Glauber dynamics of the Ising model with mixed couplings in a field on the breathing pyrochlore lattice

Every site of the breathing pyrochlore lattice (each site has 3 up-tetrahedron bonds and 3 down-tetrahedron bonds) has a spin + or −. A configuration's weight has a factor 5/3 per up-tetrahedron bond with equal spins, 5/6 per down-tetrahedron bond with equal spins and 3 per +. At rate 1 each site is redrawn given the rest. Bound the generator's least nonzero decay rate Δ, for all large periodic systems whose sides are multiples of 6 cells.

All bounds and ranges are rounded outwards (lower limits down, upper ones up). The percentage width comes from the printed bounds.

Dobrushin's bound. A one-site difference between two coupled copies heals at rate 1. It spreads to a neighbour no faster than its influence, the total variation by which it changes that neighbour's law. So Δ ≥ 1 − Σ influence. Throughout, outside neighbours are treated as independent, even if shared or adjacent, which only adds cases. A site's law, as one neighbour (the partner) changes, with one row for each value of its odds:
other neighbours | odds +:− without the partner | P(+) if the partner is +, − | influence (decimals rounded up)
up-tetrahedron bond (largest only):
up-tetrahedron ++, down-tetrahedron +++ | 3125:648 | 15625/17569, 625/841 | 0.1462
up-tetrahedron +−, down-tetrahedron +++ | 125:72 | 625/841, 25/49 | 0.2330
up-tetrahedron +−, down-tetrahedron ++− | 5:2 | 25/31, 3/5 | 32/155
up-tetrahedron +−, down-tetrahedron +−− | 18:5 | 6/7, 54/79 | 96/553
up-tetrahedron −−, down-tetrahedron +++ | 5:8 | 25/49, 3/11 | 128/539
up-tetrahedron −−, down-tetrahedron ++− | 9:10 | 3/5, 27/77 | 96/385
up-tetrahedron −−, down-tetrahedron +−− | 162:125 | 54/79, 486/1111 | 0.2462
up-tetrahedron −−, down-tetrahedron −−− | 5832:3125 | 1944/2569, 17496/33121 | 0.2285
down-tetrahedron bond (largest only):
up-tetrahedron ++−, down-tetrahedron ++ | 125:36 | 625/841, 25/31 | 0.0633
up-tetrahedron ++−, down-tetrahedron +− | 5:1 | 25/31, 6/7 | 11/217
up-tetrahedron +−−, down-tetrahedron ++ | 5:4 | 25/49, 3/5 | 22/245
up-tetrahedron +−−, down-tetrahedron +− | 9:5 | 3/5, 54/79 | 33/395
up-tetrahedron +−−, down-tetrahedron −− | 324:125 | 54/79, 1944/2569 | 0.0732
up-tetrahedron −−−, down-tetrahedron ++ | 9:20 | 3/11, 27/77 | 6/77
up-tetrahedron −−−, down-tetrahedron +− | 81:125 | 27/77, 486/1111 | 675/7777
up-tetrahedron −−−, down-tetrahedron −− | 2916:3125 | 486/1111, 17496/33121 | 0.0909
With the largest influences rounded up, 1 − (3·96/385 + 3·0.0909) is about −0.021, so it fails.

Pairs. Minus the generator is a sum H of projectors hₓ = 1 − (conditional average over site x), which commute unless adjacent, so H² ≥ H + Σ{h,h′} over bonds. Also {h,h′} ≥ −c(h + h′), with c the two sites' maximal correlation given the rest. The largest distinct values:
bond | their odds without each other | joint weights | c²
up-tetrahedron | 9:10, 9:10 | [[81,54], [54,100]] | 5184²/(135·154·135·154) = 9216/148225
down-tetrahedron | 2916:3125, 2916:3125 | [[8503056,10935000], [10935000,9765625]] | 0.008245
So the largest c on each bond equals the largest influence, and this gains nothing on Dobrushin.

The coefficient of h may depend on the other sites, which h leaves alone. An exact check shows {h,h′} + ah + a′h′ ≥ 0 with these a, listed by the site's odds without its partner, for partner +, −:
up-tetrahedron bond: 3125:648 → 0.237, 0.047; 5832:3125 → 0.3, 0.131; 125:18 → 0.224, 0.022; 125:72 → 0.305, 0.139; 648:125 → 0.261, 0.032; 162:125 → 0.326, 0.172; 10:1 → 0.217, 0; 72:5 → 0.217, −0.019; 18:5 → 0.264, 0.064; 5:2 → 0.279, 0.1; 5:8 → 0.369, 0.232; 9:10 → 0.348, 0.205
down-tetrahedron bond: 3125:324 → 0.027, 0.081; 125:9 → 0.021, 0.063; 125:36 → 0.046, 0.134; 324:125 → 0.049, 0.143; 2916:3125 → 0.046, 0.134; 20:1 → 0.016, 0.048; 36:5 → 0.033, 0.097; 81:125 → 0.04, 0.117; 5:1 → 0.04, 0.116; 5:4 → 0.049, 0.143; 9:5 → 0.051, 0.146; 9:20 → 0.033, 0.097
Over its bonds, a site's a add up, for example, to 0.047 + 2·0.305 + 3·0.046 = 0.795 amid up-tetrahedron ++−, down-tetrahedron +++; 0.022 + 2·0.279 + 0.134 + 2·0.04 = 0.794 amid up-tetrahedron ++−, down-tetrahedron ++−; 0 + 2·0.264 + 0.033 + 2·0.116 = 0.793 amid up-tetrahedron ++−, down-tetrahedron +−−; 2·0.139 + 0.369 + 3·0.049 = 0.794 amid up-tetrahedron +−−, down-tetrahedron +++; 2·0.1 + 0.348 + 0.143 + 2·0.051 = 0.793 amid up-tetrahedron +−−, down-tetrahedron ++−; 0.326 + 2·0.064 + 0.049 + 2·0.146 = 0.795 amid up-tetrahedron +−−, down-tetrahedron +−−; 3·0.205 + 2·0.04 + 0.097 = 0.792 amid up-tetrahedron −−−, down-tetrahedron ++−; 3·0.172 + 0.046 + 2·0.117 = 0.796 amid up-tetrahedron −−−, down-tetrahedron +−−. The largest possible sum is 0.796, so Δ ≥ 0.204.

Clusters. A semidefinite program shares the products in H² among the bonds and the connected sets of k sites, so that each set's Σb{h,h′} + Σah is ≥ 0 for every boundary. Then Δ ≥ 1 − Σa, summed over the sets that contain a site.
k | shapes | boundary cases | Δ ≥ (each a constant) | Δ ≥ (each a depends on the neighbours) | unknowns in the latter | seconds
2 | 2 | 156 | fails (≈ −0.020) | 0.209 | 48 | 0.08
3 | 3 | 1692 | 0.160 | 0.342 | 185 | 3
Without the positive products of non-neighbours, k = 3 gives 0.342.

Upper bound. Δ ≤ ⟨H²⟩/⟨H⟩ for any test function. Take Σεₓuₓ, with u = 1, −1 on +, − and ε having phases in multiples of π/3 whose differences have mean cosine 1 on up-tetrahedron bonds and −1/3 on down-tetrahedron bonds (averaging over the pattern's symmetric images gives every such bond that mean). With dₓ = hₓuₓ, the ratio is 1 + 2Σ_bonds Re(ε*ε′)⟨dd′⟩/Σ_sites |ε|²⟨d²⟩. Each average lies between its extremes over all boundary conditions of a surrounding patch:
patch | ⟨d²⟩ | ⟨dd′⟩ up-tetrahedron | ⟨dd′⟩ down-tetrahedron | Δ ≤
10 sites (0.02 s) | 0.286 to 0.555 | −0.104 to −0.032 | 0.0082 to 0.0261 | 0.813
14 sites (0.03 s) | 0.3 to 0.547 | −0.101 to −0.036 | 0.0085 to 0.0258 | 0.788
20 sites (0.5 s) | 0.352 to 0.539 | −0.0985 to −0.0437 | 0.0092 to 0.0251 | 0.740
Per cell, the last is 1 + (−12·0.0437 − 4·0.0092)/(4·0.539). So 0.342 ≤ Δ ≤ 0.740, a width of 54% of the upper bound.